# Second-order perturbation theory made rigorous with dressed annihilators: two lone pairs of trioxidane

Trioxidane (H₂O₃, SMILES OOO, with its heavy atoms numbered from the left). We keep 4 electrons in 4 localized RHF/cc-pVDZ orbitals, and freeze the other 22. Filled in the mean field: 1 = sp(O1), 2 = p(O1). Empty: 3 = outer p(O1), 4 = outer sp(O1). Outer orbitals lie beyond the valence shells.

H = Σ h_pq E_pq + ½ Σ (pq|rs) (E_pq E_rs − δ_qr E_ps), where E_pq = a†_p↑ a_q↑ + a†_p↓ a_q↓. It is defined by these rounded integrals, in units of 10 millihartree, with h_pq = h_qp and (pq|rs) = (qp|rs) = (rs|pq). Any others are zero.
h11 = −314, h22 = −269, h33 = −116, h44 = −114, h13 = −5, h14 = 55, h23 = 57, h24 = 5
(11|11) = 91, (11|22) = 73, (11|33) = 63, (11|44) = 75, (22|22) = 78, (22|33) = 65, (22|44) = 62, (33|33) = 59, (33|44) = 56, (44|44) = 67
(12|12) = 10, (13|13) = 4, (14|14) = 17, (23|23) = 15, (24|24) = 3, (34|34) = 7
(11|13) = 2, (11|14) = −23, (11|23) = −21, (11|24) = −2, (11|34) = −1, (22|13) = 2, (22|14) = −17, (22|23) = −20, (22|24) = −2, (33|12) = −1, (33|13) = 2, (33|14) = −14, (33|23) = −15, (33|24) = −1, (33|34) = −1, (44|12) = 1, (44|13) = 1, (44|14) = −16, (44|23) = −15, (44|24) = −1
(12|13) = −4, (12|24) = −2, (12|34) = 7, (13|14) = −1, (13|23) = −2, (13|24) = 3, (13|34) = −3, (14|23) = 12, (14|24) = 1, (23|24) = 1, (24|34) = −1

Proved bounds are rounded outwards, and the gaps between them come from the printed numbers. Means, estimates and other approximate numbers below are rounded one at a time, so a list of them can miss its exact total in the last digit, and one that shows as zero may just be small.

The aim is to bound the lowest energy E of 4 electrons from below. The plan, which follows Hastings, is to square operators that annihilate the ground state to first order in the repulsion. Write E12 for E_pq with p = 1 and q = 2, n1 = E11, T12 = E12 + E21, a1 = a_1↑ and |A|² = A†A.

## Normal order about the mean field

The mean-field determinant Φ = |2200⟩ has the energy −725, which is worked out below. Let i and j run over its filled orbitals and a and b over its empty ones, and count holes and excited electrons by x1 = 2 − n1, x2 = 2 − n2, x3 = n3 and x4 = n4. Then
H = −725 + F + V + V† + W,
where V = ½ Σ (ia|jb) E_ai E_bj excites two electrons:
V = 2 E31² − E31E41 − 2 E31E32 + 3 E31E42 + 8.5 E41² + 12 E41E32 + E41E42 + 7.5 E32² + E32E42 + 1.5 E42²
W is the rest of the repulsion, written with operators X_pq (p ≤ q) that give zero on Φ: the de-excitations E_ia, the T_ij and T_ab, and δn_p, which is n_p less its value in Φ. It is Σ (pq|rs) X_pq† X_rs, with a factor ½ on each term in which neither X is a de-excitation. That leaves a one-electron operator F. It is the Fock operator, measured from Φ,
87 x1 + 55 x2 + 121 x3 + 140 x4 + T13 − T23 − T24 − 2 T34
less the self-repulsion that W gives to a single hole or excited electron, which is ½ Σ_k (ik|kj) or ½ Σ_c (ac|cb), summed over the orbitals on its own side:
F = 36.5 x1 + 11 x2 + 88 x3 + 103 x4 + T13 − T23 − T24 − 1.5 T34

## A trial state

H is small enough to diagonalize numerically, so we use the ground state and its energy to choose a short trial state, allowing up to seven configurations and 26 determinants in all. For an upper bound, mix these configurations, where |2↑↓0⟩ means a†_1↑ a†_1↓ a†_2↑ a†_3↓ acting on the vacuum, and so on:
φ1 = |2200⟩
φ2 = |↑↑↓↓⟩ − 2|↑↓↑↓⟩ + |↑↓↓↑⟩ + |↓↑↑↓⟩ − 2|↓↑↓↑⟩ + |↓↓↑↑⟩
φ3 = |2020⟩
φ4 = |0202⟩
φ5 = |0220⟩
φ6 = |2002⟩
φ7 = |2↑↓0⟩ − |2↓↑0⟩
The determinant |2200⟩ has the energy −2·314 − 2·269 + 91 + 78 + 4·73 − 2·10 = −725. By the Slater–Condon rules, the lower triangle of ⟨φi|H + 725|φj⟩ is
φ1: 0
φ2: 72, 3882
φ3: 15, 30, 259
φ4: 17, 30, 0, 346
φ5: 4, −42, 10, 7, 322
φ6: 3, −42, 7, 10, 0, 293
φ7: −2, 18, 8, 0, 8, −2, 282
Take ψ = 500 φ1 − 9 φ2 − 27 φ3 − 23 φ4 − 6 φ5 − 5 φ6 + 5 φ7. Then ⟨ψ|H + 725|ψ⟩ = −756860 and ⟨ψ|ψ⟩ = 252341, so E ≤ −725 − 756860/252341 ≤ −727.99.

For comparison, second-order perturbation theory lowers the energy by Σ (ia|jb)(2 (ia|jb) − (ib|ja))/(ε_a + ε_b − ε_i − ε_j). With the diagonal of the Fock matrix as ε, and one term for each set of orbitals, that is 16/416 + 2/435 + 8/384 + 468/403 + 289/454 + 2/422 + 225/352 + 2/371 + 9/390 ≈ 2.53. It is an estimate, and not a bound in either direction.

## Dropping the rest of the repulsion

W gives zero on Φ, so dropping it costs nothing at first order. But it has to be nonnegative, and the factor ½, or the rounding of the integrals, can spoil that. Add a little of some |X|², and pay for that out of F, using |E_ia|² ≤ x_i + x_a, δn_p² ≤ 2 x_p, and T_pq² ≤ 2 x_p + 2 x_q for two filled or two empty orbitals. Where W has some to spare, it can give to F instead, because an integer q has q² ≥ ±q. We tune these amounts numerically for the best bound, together with the weights of the squares in the next section.

Since the δn add up to zero, δn4 can be eliminated, and an exact Cholesky factorization of the coefficients then shows that
W + 0.1 δn4² + 1.2|E13|² + 0.1|E24|² − 1.4 δn2² ≥ 0.
The terms after W are at most 1.2 x1 − 1.3 x2 + 1.2 x3 + 0.3 x4, which comes out of F.

## Dressing the annihilators

To first order the ground state is (1 − ½ Σ t_iajb E_ai E_bj) Φ, for some amplitudes t. To that order it is annihilated by a_a + θ_a and by a_i† + θ_i, where
θ_a = Σ t_iajb a_i E_bj (summed over i, j, b) and θ_i = −Σ t_iajb a_a† E_bj (summed over a, j, b).
Square each of these with a weight w_p, and add its partner w_p |θ_p†|², and the same for spin down. The squares contain w_p x_p, which comes out of F. Their cross terms add up to exactly V + V† if
t_iajb = (ia|jb)/(w_i + w_a + w_j + w_b).
What remains is the anticommutator w_p (θ†θ + θθ†), in which the partner has cancelled the terms with six fermion operators. To bound it, expand θ = Σ c_m m, where each m is a different product of three operators that create holes or excited electrons. Each m†m + mm† is at most 1. If m and m′ have no factor in common, m† anticommutes with m′. If they share one or two factors, their cross terms are at most ½ |c c′| or |c c′| times the number of holes and excited electrons in the spin orbitals that they don't share.

The constants add up to the second-order formula with w_a in place of ε_a and −w_i in place of ε_i, so the weights should be as large as F allows. Its coefficients of x, after paying for W, are (35.3, 12.3, 86.8, 102.7). There are as many holes as excited electrons, so a chemical potential can move any amount from one side to the other. Only the sums w_i + w_a matter, and the tightest limit is about w2 + w3 ≤ 99.1. It can be worth exceeding a limit, but then the leftover one-electron operator goes negative, and that is paid for below. To avoid that, some must also be kept back for the cross terms, and a term b T_pq between two filled or two empty orbitals needs the amounts kept back from them to have a product of about b² or more. We alternate between tuning and adjusting what is kept back for the cross terms, and stop after three adjustments. Tuning the weights numerically, together with the changes to W, gives
w1 = 67, w2 = 39, w3 = 39, w4 = 59
The second-order formula then gives 16/212 + 2/232 + 8/184 + 468/204 + 289/252 + 2/224 + 225/156 + 2/176 + 9/196 ≈ 5.08.
With Σ for the sum over the two spins, and rounding up,
θ1 = −(4/212) a3†E31 + (1/232) a3†E41 + (2/184) a3†E32 − (3/204) a3†E42 + (1/232) a4†E31 − (17/252) a4†E41 − (12/204) a4†E32 − (1/224) a4†E42
67 Σ (θ1†θ1 + θ1θ1†) ≤ 1.44 + 0.42 x1 + 0.68 x2 + 0.83 x3 + 0.7 x4
θ2 = (2/184) a3†E31 − (12/204) a3†E41 − (15/156) a3†E32 − (1/176) a3†E42 − (3/204) a4†E31 − (1/224) a4†E41 − (1/176) a4†E32 − (3/196) a4†E42
39 Σ (θ2†θ2 + θ2θ2†) ≤ 1.2 + 0.49 x1 + 0.33 x2 + 0.5 x3 + 0.58 x4
θ3 = (4/212) a1E31 − (1/232) a1E41 − (2/184) a1E32 + (3/204) a1E42 − (2/184) a2E31 + (12/204) a2E41 + (15/156) a2E32 + (1/176) a2E42
39 Σ (θ3†θ3 + θ3θ3†) ≤ 1.21 + 0.64 x1 + 0.56 x2 + 0.35 x3 + 0.49 x4
θ4 = −(1/232) a1E31 + (17/252) a1E41 + (12/204) a1E32 + (1/224) a1E42 + (3/204) a2E31 + (1/224) a2E41 + (1/176) a2E32 + (3/196) a2E42
59 Σ (θ4†θ4 + θ4θ4†) ≤ 1.24 + 0.56 x1 + 0.67 x2 + 0.57 x3 + 0.35 x4

Subtracting all this leaves the one-electron operator
−33.81 x1 − 28.94 x2 + 45.55 x3 + 41.58 x4 + T13 − T23 − T24 − 1.5 T34
It is zero in Φ. Filling the lowest eigenvectors of its matrix, with their eigenvalues bounded in exact arithmetic, shows that it is never below −0.48. Hence
E ≥ −725 − 1.44 − 1.2 − 1.21 − 1.24 − 0.48 = −730.57

The lower bound is at most 2.58 below the upper bound. Evaluating each nonnegative part in ψ shows where that slack lies.

| part | slack |
| --- | --- |
| the squares of the dressed operators | 1.01 |
| their partners | 0.02 |
| the bounds on the anticommutators | 0.10 |
| the dropped W, and the bounds on the terms added to it | 0.77 |
| the leftover one-electron operator | 0.67 |
| rounding of the total and of the rows above | 0.01 |

We also tried keeping parts of |E14|² and |E23|² back from W and dressing them too, but that raised the bound by only about 0.01, so we stay with the simpler proof. For such a try we roughly estimate each de-excitation's gain, and take up to four, in the order of their orbitals, from those whose estimates are over 8% of the largest.

## Result

So −730.57 ≤ E ≤ −727.99 is proved for this Hamiltonian. The window is 2.58 wide (about 26 millihartree), against the 2.99 by which the upper bound lies below the mean-field determinant. Diagonalizing in floating point gives E ≈ −728.13, which isn't part of the proof.

# The same method for 2 electrons in 4 orbitals of propynal with its C1–C2 bond stretched to 1.40 Å

Propynal (C₃H₂O, SMILES C#CC=O, with its heavy atoms numbered from the left), with its C1–C2 bond stretched from 1.20 to 1.40 Å. It lies in the xy plane. We keep 2 electrons in 4 localized RHF/6-31G* orbitals, and freeze the other 26. Filled in the mean field: 1 = σ(C1–C2). Empty: 2 = πz*(C1–C2), 3 = π*(C1–C2), 4 = σ*(C1–C2).

H = Σ h_pq E_pq + ½ Σ (pq|rs) (E_pq E_rs − δ_qr E_ps), where E_pq = a†_p↑ a_q↑ + a†_p↓ a_q↓. It is defined by these rounded integrals, in millihartree, with h_pq = h_qp and (pq|rs) = (qp|rs) = (rs|pq). Any others are zero.
h11 = −1625, h22 = −782, h33 = −766, h44 = −415, h13 = −1, h34 = −8
(11|11) = 710, (11|22) = 502, (11|33) = 508, (11|44) = 687, (22|22) = 495, (22|33) = 453, (22|44) = 531, (33|33) = 502, (33|44) = 537, (44|44) = 715
(12|12) = 29, (13|13) = 29, (14|14) = 149, (23|23) = 19, (24|24) = 46, (34|34) = 48
(11|13) = 1, (11|34) = −1, (22|14) = 19, (33|14) = −15, (33|34) = −1, (44|13) = 2, (44|14) = −2, (44|34) = −1
(12|24) = 7, (13|34) = −6, (14|34) = 2

The aim is to bound the lowest energy E of 2 electrons from below.

## Normal order about the mean field

The mean-field determinant Φ = |2000⟩ has the energy −2540, which is worked out below. Let i and j run over its filled orbitals and a and b over its empty ones, and count holes and excited electrons by x1 = 2 − n1, x2 = n2, x3 = n3 and x4 = n4. Then
H = −2540 + F + V + V† + W,
where V = ½ Σ (ia|jb) E_ai E_bj excites two electrons:
V = 14.5 E21² + 14.5 E31² + 74.5 E41²
W is the rest of the repulsion, written with operators X_pq (p ≤ q) that give zero on Φ: the de-excitations E_ia, the T_ij and T_ab, and δn_p, which is n_p less its value in Φ. That leaves a one-electron operator F. It is the Fock operator, measured from Φ,
915 x1 + 193 x2 + 221 x3 + 810 x4 − 10 T34
less the self-repulsion that W gives to a single hole or excited electron, which is ½ Σ_k (ik|kj) or ½ Σ_c (ac|cb), summed over the orbitals on its own side:
F = 560 x1 − 87 x2 − 63.5 x3 + 405.5 x4 − 9 T34

## A trial state

H is small enough to diagonalize numerically, so we use the ground state and its energy to choose a short trial state, allowing up to seven configurations and 26 determinants in all. For an upper bound, mix these configurations, where |2000⟩ means a†_1↑ a†_1↓ acting on the vacuum, and so on:
φ1 = |2000⟩
φ2 = |0002⟩
φ3 = |0200⟩
The determinant |2000⟩ has the energy −2·1625 + 710 = −2540. By the Slater–Condon rules, the lower triangle of ⟨φi|H + 2540|φj⟩ is
φ1: 0
φ2: 149, 2425
φ3: 29, 46, 1471
Take ψ = 50 φ1 − 3 φ2 − φ3. Then ⟨ψ|H + 2540|ψ⟩ = −24028 and ⟨ψ|ψ⟩ = 2510, so E ≤ −2540 − 24028/2510 ≤ −2549.5.

For comparison, second-order perturbation theory lowers the energy by Σ (ia|jb)(2 (ia|jb) − (ib|ja))/(ε_a + ε_b − ε_i − ε_j). With the diagonal of the Fock matrix as ε, and one term for each set of orbitals, that is 841/2216 + 841/2272 + 22201/3450 ≈ 7.2.

## Dropping the rest of the repulsion

W gives zero on Φ, so dropping it costs nothing at first order. But it has to be nonnegative, and the factor ½, or the rounding of the integrals, can spoil that. Here W is nonnegative already, but we can still trade terms between it and F. We may add a little of some |X|², and pay for that out of F, using |E_ia|² ≤ x_i + x_a, δn_p² ≤ 2 x_p, and T_pq² ≤ 2 x_p + 2 x_q for two filled or two empty orbitals. Where W has some to spare, it can give to F instead, because an integer q has q² ≥ ±q.

Since the δn add up to zero, δn4 can be eliminated, and an exact Cholesky factorization of the coefficients then shows that
W − 25 δn1² − 59(δn1 + δn4)² ≥ 0.
Use (δn1 + δn4)² ≥ x1 − x4. The terms after W are at most −84 x1 + 59 x4, which comes out of F.

## Dressing the annihilators

The constants add up to the second-order formula with w_a in place of ε_a and −w_i in place of ε_i, so the weights should be as large as F allows. Its coefficients of x, after paying for W, are (644, −87, −63.5, 346.5). Only the sums w_i + w_a matter, and the tightest limit is about w1 + w2 ≤ 557. It can be worth exceeding a limit, but then the leftover one-electron operator goes negative, and that is paid for below. Tuning the weights numerically, together with the changes to W, gives
w1 = 278, w2 = 278, w3 = 278, w4 = 707
The second-order formula then gives 841/1112 + 841/1112 + 22201/1970 ≈ 12.8.
With Σ for the sum over the two spins, and rounding up,
θ1 = −(29/1112) a2†E21 − (29/1112) a3†E31 − (149/1970) a4†E41
278 Σ (θ1†θ1 + θ1θ1†) ≤ 4 + 0.8 x2 + 0.8 x3 + 1.1 x4
θ2 = (29/1112) a1E21
278 Σ (θ2†θ2 + θ2θ2†) ≤ 0.4
θ3 = (29/1112) a1E31
278 Σ (θ3†θ3 + θ3θ3†) ≤ 0.4
θ4 = (149/1970) a1E41
707 Σ (θ4†θ4 + θ4θ4†) ≤ 8.1

Subtracting all this leaves the one-electron operator
366 x1 − 365.8 x2 − 342.3 x3 − 361.6 x4 − 9 T34
It is zero in Φ. Filling the lowest eigenvectors of its matrix, with their eigenvalues bounded in exact arithmetic, shows that it is never below 0. Hence
E ≥ −2540 − 4 − 0.4 − 0.4 − 8.1 = −2552.9

The lower bound is at most 3.4 below the upper bound.

| part | slack |
| --- | --- |
| the squares of the dressed operators | 1.3 |
| their partners | 0.0 |
| the bounds on the anticommutators | 0.1 |
| the dropped W, and the bounds on the terms added to it | 1.8 |
| the leftover one-electron operator | 0.0 |
| rounding of the total and of the rows above | 0.2 |

## Dressing the de-excitations too

The squares would vanish on the ground state, to first order, if their amplitudes were right. But moving the pair from 1 to 4 has t ≈ 0.076, against 0.060 in ψ, because its denominator is too small. The dropped W contains (ia|ia) |E_ia|², which repels the state in which both electrons have moved from i to a. So keep a part k |E_ia|² back from W, and dress it as well. Between the occupations (2, 0) and (0, 2) of i and a, |E_ia|² + t (E_ai² + E_ia²) + 2t² is at least the square 2 (t, 1)ᵀ(t, 1), and elsewhere it is nonnegative. That adds 2k to the denominator D = 2 w_i + 2 w_a of this one amplitude. If all of K = (ia|ia) could be kept, the gain would be K²/D − K²/(D + 2K).

| i → a | K | D | estimated gain |
| --- | --- | --- | --- |
| 1 → 2 | 29 | 1112 | 0.0 |
| 1 → 3 | 29 | 1112 | 0.0 |
| 1 → 4 | 149 | 1970 | 1.5 |

But the more is kept, the more it costs to keep the rest of W nonnegative. In this step we consider only the de-excitations whose estimated gains are over 8% of the largest, and at most the first four of those. Try it for 1 → 4. Tuning everything again gives k = 124 for 1 → 4.

Since the δn add up to zero, δn4 can be eliminated, and an exact Cholesky factorization of the coefficients then shows that
W − 124|E14|² + 7 δn2² + δn4² − 23 δn1² − 58(δn1 + δn4)² ≥ 0.
Use (δn1 + δn4)² ≥ x1 − x4. Apart from those kept back, the terms after W are at most −81 x1 + 14 x2 + 60 x4, which comes out of F.

The weights from the same tuning are
w1 = 269, w2 = 269, w3 = 284, w4 = 712
for which the second-order formula gives 841/1076 + 841/1106 + 22201/2210 ≈ 11.6.
With the new denominators in the θ,
269 Σ (θ1†θ1 + θ1θ1†) ≤ 3.3 + 0.7 x2 + 0.7 x3 + x4
269 Σ (θ2†θ2 + θ2θ2†) ≤ 0.4
284 Σ (θ3†θ3 + θ3θ3†) ≤ 0.4
712 Σ (θ4†θ4 + θ4θ4†) ≤ 6.5
124 (|E14|² + (149/2210)(E41² + E14²)) ≥ −1.2

Subtracting all this leaves the one-electron operator
372 x1 − 370.7 x2 − 348.2 x3 − 367.5 x4 − 9 T34
It is zero in Φ. Filling the lowest eigenvectors of its matrix, with their eigenvalues bounded in exact arithmetic, shows that it is never below 0. Hence
E ≥ −2540 − 3.3 − 0.4 − 0.4 − 6.5 − 1.2 = −2551.8

The lower bound is at most 2.3 below the upper bound.

| part | slack |
| --- | --- |
| the squares of the dressed operators | 0.9 |
| their partners | 0.0 |
| the bounds on the anticommutators | 0.2 |
| the dressed E14 | 0.1 |
| the dropped W, and the bounds on the terms added to it | 1.0 |
| the leftover one-electron operator | 0.0 |
| rounding of the total and of the rows above | 0.1 |

## Result

So −2551.8 ≤ E ≤ −2549.5 is proved for this Hamiltonian. The window is 2.3 millihartree wide, against the 9.5 by which the upper bound lies below the mean-field determinant. Diagonalizing in floating point gives E ≈ −2550.0, which isn't part of the proof.

# The same method for one C–C σ bond and two empty orbitals of propynal with its C1–C2 bond stretched to 2.05 Å

Propynal (C₃H₂O, SMILES C#CC=O, with its heavy atoms numbered from the left), with its C1–C2 bond stretched from 1.20 to 2.05 Å. It lies in the xy plane. We keep 2 electrons in 4 localized RHF/6-31G* orbitals, and freeze the other 26. Filled in the mean field: 1 = σ(C1–C2). Empty: 2 = pz(C1), 3 = p(C2), 4 = σ*(C1–C2).

H = Σ h_pq E_pq + ½ Σ (pq|rs) (E_pq E_rs − δ_qr E_ps), where E_pq = a†_p↑ a_q↑ + a†_p↓ a_q↓. It is defined by these rounded integrals, in millihartree, with h_pq = h_qp and (pq|rs) = (qp|rs) = (rs|pq). Any others are zero.
h11 = −1142, h22 = −711, h33 = −702, h44 = −710, h14 = 5, h34 = 7
(11|11) = 521, (11|22) = 412, (11|33) = 421, (11|44) = 537, (22|22) = 591, (22|33) = 271, (22|44) = 447, (33|33) = 582, (33|44) = 457, (44|44) = 589
(12|12) = 26, (13|13) = 29, (14|14) = 163, (23|23) = 4, (24|24) = 31, (34|34) = 33
(11|14) = −5, (11|34) = 1, (22|13) = −1, (22|14) = 126, (22|34) = 1, (33|14) = −123, (33|34) = 3, (44|13) = −1, (44|14) = −4, (44|34) = 2
(12|24) = 27, (13|14) = −1, (13|34) = −27, (14|34) = −1

The aim is to bound the lowest energy E of 2 electrons from below.

## Normal order about the mean field

The mean-field determinant Φ = |2000⟩ has the energy −1763, which is worked out below. Let i and j run over its filled orbitals and a and b over its empty ones, and count holes and excited electrons by x1 = 2 − n1, x2 = n2, x3 = n3 and x4 = n4. Then
H = −1763 + F + V + V† + W,
where V = ½ Σ (ia|jb) E_ai E_bj excites two electrons:
V = 13 E21² + 14.5 E31² − E31E41 + 81.5 E41²
W is the rest of the repulsion, written with operators X_pq (p ≤ q) that give zero on Φ: the de-excitations E_ia, the T_ij and T_ab, and δn_p, which is n_p less its value in Φ. That leaves a one-electron operator F. It is the Fock operator, measured from Φ,
621 x1 + 87 x2 + 111 x3 + 201 x4 + 10 T34
less the self-repulsion that W gives to a single hole or excited electron, which is ½ Σ_k (ik|kj) or ½ Σ_c (ac|cb), summed over the orbitals on its own side:
F = 360.5 x1 − 226 x2 − 198.5 x3 − 125.5 x4 + 7.5 T34

## A trial state

H is small enough to diagonalize numerically, so we use the ground state and its energy to choose a short trial state, allowing up to seven configurations and 26 determinants in all. For an upper bound, mix these configurations, where |2000⟩ means a†_1↑ a†_1↓ acting on the vacuum, and so on:
φ1 = |2000⟩
φ2 = |0002⟩
φ3 = |0020⟩
The determinant |2000⟩ has the energy −2·1142 + 521 = −1763. By the Slater–Condon rules, the lower triangle of ⟨φi|H + 1763|φj⟩ is
φ1: 0
φ2: 163, 932
φ3: 29, 33, 941
Take ψ = 50 φ1 − 8 φ2 − φ3. Then ⟨ψ|H + 1763|ψ⟩ = −72183 and ⟨ψ|ψ⟩ = 2565, so E ≤ −1763 − 72183/2565 ≤ −1791.1.

For comparison, second-order perturbation theory lowers the energy by Σ (ia|jb)(2 (ia|jb) − (ib|ja))/(ε_a + ε_b − ε_i − ε_j). With the diagonal of the Fock matrix as ε, and one term for each set of orbitals, that is 676/1416 + 841/1464 + 2/1554 + 26569/1644 ≈ 17.2.

## Dropping the rest of the repulsion

W gives zero on Φ, so dropping it costs nothing at first order. But it has to be nonnegative, and the factor ½, or the rounding of the integrals, can spoil that. Here |E12|² has the coefficient 26, T24² has 15.5 and each of their cross terms 27, whose square is more than the product. Add a little of some |X|², and pay for that out of F, using |E_ia|² ≤ x_i + x_a, δn_p² ≤ 2 x_p, and T_pq² ≤ 2 x_p + 2 x_q for two filled or two empty orbitals. Where W has some to spare, it can give to F instead, because an integer q has q² ≥ ±q.

Since the δn add up to zero, δn4 can be eliminated, and an exact Cholesky factorization of the coefficients then shows that
W + 41 δn2² + 32 δn3² + 9|E12|² + 6|E13|² + 6 T24² + 6 T34² − 10 δn1² − 7 δn4² − 65(δn1 + δn4)² ≥ 0.
Use (δn1 + δn4)² ≥ x1 − x4. The terms after W are at most −60 x1 + 103 x2 + 82 x3 + 82 x4, which comes out of F.

## Dressing the annihilators

The constants add up to the second-order formula with w_a in place of ε_a and −w_i in place of ε_i, so the weights should be as large as F allows. Its coefficients of x, after paying for W, are (420.5, −329, −280.5, −207.5). Only the sums w_i + w_a matter, and the tightest limit is about w1 + w2 ≤ 91.5. It can be worth exceeding a limit, but then the leftover one-electron operator goes negative, and that is paid for below. Tuning the weights numerically, together with the changes to W, gives
w1 = 43, w2 = 43, w3 = 69, w4 = 161
The second-order formula then gives 676/172 + 841/224 + 2/316 + 26569/408 ≈ 72.8.
With Σ for the sum over the two spins, and rounding up,
θ1 = −(26/172) a2†E21 − (29/224) a3†E31 + (1/316) a3†E41 + (1/316) a4†E31 − (163/408) a4†E41
43 Σ (θ1†θ1 + θ1θ1†) ≤ 17.2 + 3.5 x2 + 3.3 x3 + 5 x4
θ2 = (26/172) a1E21
43 Σ (θ2†θ2 + θ2θ2†) ≤ 2
θ3 = (29/224) a1E31 − (1/316) a1E41
69 Σ (θ3†θ3 + θ3θ3†) ≤ 2.4 + 0.1 x3 + 0.1 x4
θ4 = −(1/316) a1E31 + (163/408) a1E41
161 Σ (θ4†θ4 + θ4θ4†) ≤ 51.4 + 0.3 x3 + 0.3 x4

Subtracting all this leaves the one-electron operator
377.5 x1 − 375.5 x2 − 353.2 x3 − 373.9 x4 + 7.5 T34
It is zero in Φ. Filling the lowest eigenvectors of its matrix, with their eigenvalues bounded in exact arithmetic, shows that it is never below 0. Hence
E ≥ −1763 − 17.2 − 2 − 2.4 − 51.4 = −1836

The lower bound is at most 44.9 below the upper bound.

| part | slack |
| --- | --- |
| the squares of the dressed operators | 29.3 |
| their partners | 1.7 |
| the bounds on the anticommutators | 0.7 |
| the dropped W, and the bounds on the terms added to it | 13.1 |
| the leftover one-electron operator | 0.2 |
| rounding of the total and of the rows above | −0.1 |

We also tried keeping part of |E14|² back from W and dressing it too, but that raised the bound by only about 1.7, so we stay with the simpler proof.

## Result

So −1836.0 ≤ E ≤ −1791.1 is proved for this Hamiltonian. The window is 44.9 millihartree wide, against the 28.1 by which the upper bound lies below the mean-field determinant. Diagonalizing in floating point gives E ≈ −1791.7, which isn't part of the proof.